Nine impenetrable particles of unequal masses

Point particles of masses 1, 1, 6, 6, 4, 1, 6, 1 and 6 keep that order in a hard box of length 1. H = −Σ(1/mᵢ)∂ᵢ², and ψ vanishes at every contact, so this is a billiard in a 9-simplex. Bound its ground energy E, in units of π².

Bounds are rounded outwards (lower ones down, upper ones up). Percentages come from the printed bounds.

Equal masses m are free fermions with E = 285/m, and adding mass lowers E, so 95/2 ≤ E ≤ 285.

Let s₀, …, s₉ be the gaps. Their product φ is positive, and its local energy Hφ/φ, whose minimum is a lower bound (Barta), is 2/(s₀s₁) + 2/(s₁s₂) + 1/(3s₂s₃) + 1/(3s₃s₄) + 1/(2s₄s₅) + 2/(s₅s₆) + 1/(3s₆s₇) + 2/(s₇s₈) + 1/(3s₈s₉). Apply AM–GM with the weights (8, 7, 3, 4, 3, 8, 2, 8, 4)/47. The resulting monomial is least at s = (8, 15, 10, 7, 7, 11, 10, 10, 12, 4)/94, so π²E ≥ 8×47³/(4⁴·7²¹·8³²·10³⁰·11¹¹·12¹⁷·15¹⁵·18³·24⁸)^(1/47), or E ≥ 82.90.

Dropping the kinetic energy of every (k + 1)-th particle turns it into a wall that may stand anywhere. A block between walls costs e/length², and by Hölder the blocks together cost at least (Σ∛e)³. Unequal blocks are triangles and tetrahedra, certified by finite elements. Their e and all cube roots are rounded down.

k | frozen particles | blocks' masses and e | cost
1 | 1, 3, 5, 7, 9 | (1) 1; (6) 1/6; (1) 1; (1) 1 | (1 + 0.550 + 1 + 1)³ ≥ 44.73
1 | 2, 4, 6, 8 | (1) 1; (6) 1/6; (4) 1/4; (6) 1/6; (6) 1/6 | (1 + 0.550 + 0.629 + 0.550 + 0.550)³ ≥ 35.25
2 | 1, 4, 7 | (1, 6) 2.475; (4, 1) 2.812; (1, 6) 2.475 | (1.352 + 1.411 + 1.352)³ ≥ 69.68
2 | 2, 5, 8 | (1) 1; (6, 6) 5/6; (1, 6) 2.475; (6) 1/6 | (1 + 0.941 + 1.352 + 0.550)³ ≥ 56.75
2 | 3, 6, 9 | (1, 1) 5; (6, 4) 1.031; (6, 1) 2.475 | (1.709 + 1.010 + 1.352)³ ≥ 67.46
3 | 1, 5, 9 | (1, 6, 6) 5.220; (1, 6, 1) 9.806 | (1.734 + 2.140)³ ≥ 58.14
3 | 2, 6 | (1) 1; (6, 6, 4) 2.713; (6, 1, 6) 4.941 | (1 + 1.394 + 1.703)³ ≥ 68.76
3 | 3, 7 | (1, 1) 5; (6, 4, 1) 5.678; (1, 6) 2.475 | (1.709 + 1.784 + 1.352)³ ≥ 113.7
3 | 4, 8 | (1, 1, 6) 8.718; (4, 1, 6) 5.466; (6) 1/6 | (2.058 + 1.761 + 0.550)³ ≥ 83.39

Each particle moves in k of its k + 1 rows, so E ≥ 44.73 + 35.25 ≥ 79.98, E ≥ (69.68 + 56.75 + 67.46)/2 ≥ 96.94 and E ≥ (58.14 + 68.76 + 113.7 + 83.39)/3 ≥ 107.9. From above, try Πsᵃ, with a power a for each gap.

gap | adjacent Σ1/m | a | Σ(1/m)/(2a − 1) | mean s
s₀ | 1 | 3/2 | 1/2 | 4/37.5 = 0.107
s₁ | 1 + 1 = 2 | 7/4 | 4/5 | 4.5/37.5 = 0.120
s₂ | 1 + 1/6 = 7/6 | 3/2 | 7/12 | 4/37.5 = 0.107
s₃ | 1/6 + 1/6 = 1/3 | 1 | 1/3 | 3/37.5 = 0.080
s₄ | 1/6 + 1/4 = 5/12 | 1 | 5/12 | 3/37.5 = 0.080
s₅ | 1/4 + 1 = 5/4 | 3/2 | 5/8 | 4/37.5 = 0.107
s₆ | 1 + 1/6 = 7/6 | 3/2 | 7/12 | 4/37.5 = 0.107
s₇ | 1/6 + 1 = 7/6 | 3/2 | 7/12 | 4/37.5 = 0.107
s₈ | 1 + 1/6 = 7/6 | 3/2 | 7/12 | 4/37.5 = 0.107
s₉ | 1/6 | 1 | 1/6 | 3/37.5 = 0.080

With Σ(2a + 1) = 37.5 and the fourth column's sum, Dirichlet's integral gives π²E ≤ 36.5×35.5×(207/40)/4. A polynomial factor improves on it:

degree | terms | E ≤ | excess over 113.7 | time
0 | 1 | 169.9 | 49% | 7 ms
1 | 10 | 165.7 | 46% | 8 ms
2 | 55 | 151.4 | 33% | 10 ms
3 | 220 | 147.2 | 29% | 0.1 s

So 113.7 ≤ E ≤ 147.2, where the lower bound is the cost of freezing particles 3 and 7, since each row is a bound by itself. The last trial state has the mean gaps (0.105, 0.131, 0.110, 0.075, 0.080, 0.112, 0.109, 0.108, 0.108, 0.062).